A two-dimensional donor with Rashba and Dresselhaus couplings, in an in-plane Zeeman field

In effective atomic units, H = ½p² + ½σ_xp_y − 1.5σ_yp_x − ½σ_x − 1/r, with Pauli matrices σ. The Rashba and Dresselhaus constants are 1 and −0.5, with x along [110]. Enclose E, the lowest level with even parity under x → −x combined with σ_x, in the 2D continuum.

Bounds, including intermediate ones, are rounded outwards (lower ones down, upper ones up). Gaps and percentages come from the printed numbers.

Without the attraction, H₀ has the lowest band ½p² − √((½p_y − 0.5)² + (1.5p_x)²). At its minimum the spin makes an angle with the field whose cosine is 0.25, and the energy is E₀ = −1.5²/2 − 0.5²/4 = −1.1875. Below, a label (m, spin) stands for its normalized projection on the mirror sector, so that m = 0 with ↑ has the spinor (|↑⟩ + |↓⟩)/√2.

Absorbing the coupling into a matrix gauge field costs at most (0.25 + 2.25)/2, so the diamagnetic inequality gives E ≥ −2 − 1.25 − 0.5 = −3.75. Giving 0.285p² to the attraction puts its lowest level in this sector, n = 1/2, at −2/0.57. Then the band of H₀ − 0.285p² starts at −1.5²/0.86 − 0.43·0.5²/4 ≥ −2.644. Together, E ≥ −6.153. From above, the trial function e^(−λr) with n, m, spin = 1/2, 0, ↑ has ⟨H⟩ = 0.5λ² − 2λ − 0.5, and λ = 2 gives E ≤ −2.5.

To prove E ≥ ε, show that H − ε has no negative eigenvalue. For a share t of the kinetic energy, write H − ε = [t(p² + λ²)/2 − 1/r] + W. The bracket is diagonal in the Sturmians, which are Coulomb functions with the common exponent λ and ⟨1/r⟩ = 1. Its entries are tλn − 1, with n = radial nodes + |m| + ½, so only the first few are negative. If W ≥ 0, then W ≥ WP(PWP)⁻¹PW for any projector P (Aronszajn), and with P on a few Sturmians that leaves a finite matrix. For one function φ, with w = ⟨s, Wφ⟩ on each Sturmian s, the determinant changes sign, so that one negative eigenvalue is lifted, if ⟨φ, Wφ⟩ + Σw²/(tλn − 1) < 0. Sturmians left out of a table have w = 0.

Take t = 0.44, λ = 3 and ε = −4.03. Then the band of H₀ − 0.22p² starts at −1.5²/1.12 − 0.56·0.5²/4 ≥ −2.04393. That is at least ε + tλ²/2 = −2.05, so W ≥ 0. For the single Sturmian φ with n, m, spin = 1/2, 0, ↑,
  Wφ = [0.84/r − 0.47 + ½σ_xp_y − 1.5σ_yp_x − ½σ_x]φ.
The table has each operator's element between s and φ at λ = 1. By scaling, w is their sum with the weights −0.47/3 ≈ −0.15667, 0.5, −1.5 and −0.5/3 ≈ −0.16667, plus 0.84 for s = φ.
s (n, m, spin) | overlap | σ_xp_y | σ_yp_x | σ_x | w | tλn − 1 | w²/(tλn − 1)
1/2, 0, ↑ | 1/2 | 0 | 0 | 1/2 | 0.6783 | −0.34 | −1.353
3/2, 0, ↑ | −1/2 | 0 | 0 | −1/2 | 0.1617 | 0.98 | 0.02668
3/2, 1, ↑ | 0 | √2/4 | √2/4 | 0 | −0.3536 | 0.98 | 0.1276
3/2, 1, ↓ | 0 | √2/4 | −√2/4 | 0 | 0.7071 | 0.98 | 0.5102
The last column and ⟨φ, Wφ⟩ = 0.6783 add up to −0.010 < 0. That lifts the bracket's only negative entry, so E ≥ −4.03.

A mixture φ = Σ c·s does better, at t = 0.46, λ = 2.5 and ε = −3.57. Then the band of H₀ − 0.23p² starts at −1.5²/1.08 − 0.54·0.5²/4 ≥ −2.11709. That covers ε + tλ²/2 = −2.1325. With ⟨X⟩ for ⟨s, Xφ⟩ at λ = 2.5,
  w = ⟨s, Wφ⟩ = 1.35·n·c + 0.445⟨1⟩ + 0.5⟨σ_xp_y⟩ − 1.5⟨σ_yp_x⟩ − 0.5⟨σ_x⟩.
s (n, m, spin) | c | ⟨1⟩ | ⟨σ_xp_y⟩ | ⟨σ_yp_x⟩ | ⟨σ_x⟩ | w | tλn − 1 | w²/(tλn − 1)
1/2, 0, ↑ | 15 | 3.000 | −0.7071 | 1.414 | 3.000 | 7.485 | −0.425 | −131.8
3/2, 0, ↑ | 0 | −3.000 | 0 | 0 | −3.000 | 0.1650 | 0.725 | 0.038
3/2, 1, ↑ | 1 | 0.6000 | 5.303 | 5.303 | −1.800 | −2.111 | 0.725 | 6.147
3/2, 1, ↓ | −3 | −1.800 | 5.303 | −5.303 | 0.6000 | 3.430 | 0.725 | 16.23
5/2, 0, ↑ | 0 | 0 | 0.7071 | −1.414 | 0 | 2.475 | 1.875 | 3.267
5/2, 1, ↑ | 0 | −0.34641 | 0 | 0 | 1.0392 | −0.6738 | 1.875 | 0.24
5/2, 1, ↓ | 0 | 1.039 | 0 | 0 | −0.3464 | 0.6356 | 1.875 | 0.22
5/2, 2, ↑ | 0 | 0 | −2.598 | −2.598 | 0 | 2.598 | 1.875 | 3.600
5/2, 2, ↓ | 0 | 0 | 0.8660 | −0.8660 | 0 | 1.732 | 1.875 | 1.600
Here Σ cw = 99.87 and the last column sums to −100.5. Their total is negative, so E ≥ −3.57.

Now P takes all Sturmians with n ≤ N. The upper bound is Rayleigh–Ritz's in the same shells, with its own λ, and both are checked in interval arithmetic.
N | functions | λ | t | lower | upper | gap/binding | seconds, given λ
1/2 | 1 | 2.8 | 0.47 | −4.03 | −2.50 | 0.66 | 0.009
3/2 | 4 | 2.6 | 0.44 | −3.557 | −3.38 | 0.077 | 0.009
5/2 | 9 | 2.6 | 0.43 | −3.5050 | −3.478 | 0.012 | 0.009
9/2 | 25 | 2.6 | 0.43 | −3.49587 | −3.49551 | 1.6e-4 | 0.01
13/2 | 49 | 2.6 | 0.43 | −3.4957606 | −3.4957564 | 1.8e-6 | 0.01
19/2 | 100 | 2.6 | 0.43 | −3.4957592941 | −3.4957592900 | 1.8e-9 | 0.02
The binding energy obeys 2.3082592900 ≤ E₀ − E ≤ 2.3082592941, and relative gaps use its lower end. The earlier lower bounds fall short of the best upper one by 11% (diamagnetic inequality), 115% (shared kinetic energy), 23% (one-function projection) and 3.2% (mixture).

Perturbation theory from −2 adds −0.5 at first order, and −1.25 (|m| = 1) at second order. Its total, −3.750, is below the best lower bound by 11% of the binding energy.

Keeping only the lowest angular momenta, at N = 9/2 and the same λ, with t searched afresh:
max abs(m) | its weight in ψ at N = 19/2 (uncertified) | lower | upper
0 | 0.7962 | −3.99 | −2.49
1 | 0.1824 | −3.540 | −3.415
2 | 0.0191 | −3.5020 | −3.485
3 | 0.0021 | −3.49622 | −3.49482

The best Ritz function's moments (uncertified), with the first trial's in brackets, are ⟨1/r⟩ ≈ 4.26 (4.00), ⟨r⟩ ≈ 0.458 (0.500), ⟨σ_xp_y⟩ ≈ −0.321 (0), ⟨σ_yp_x⟩ ≈ 1.27 (0) and ⟨σ_x⟩ ≈ 0.669 (1.00).

Other levels, bounded the same way:
sector | level | lower | upper | level − E ≥ | ≤
odd mirror parity | 1 | −2.9682 | −2.9681 | 0.5275 | 0.5277

Varying a factor on the coupling:
factor | E₀ | binding at least | at most
0.3 | −0.51125 | 2.0750 | 2.0751
0.7 | −0.6788 | 2.2996 | 2.2998
1 | −1.1875 | 2.3082 | 2.3083
1.4 | −2.237 | 2.2677 | 2.2678
So the binding energy isn't monotonic in it.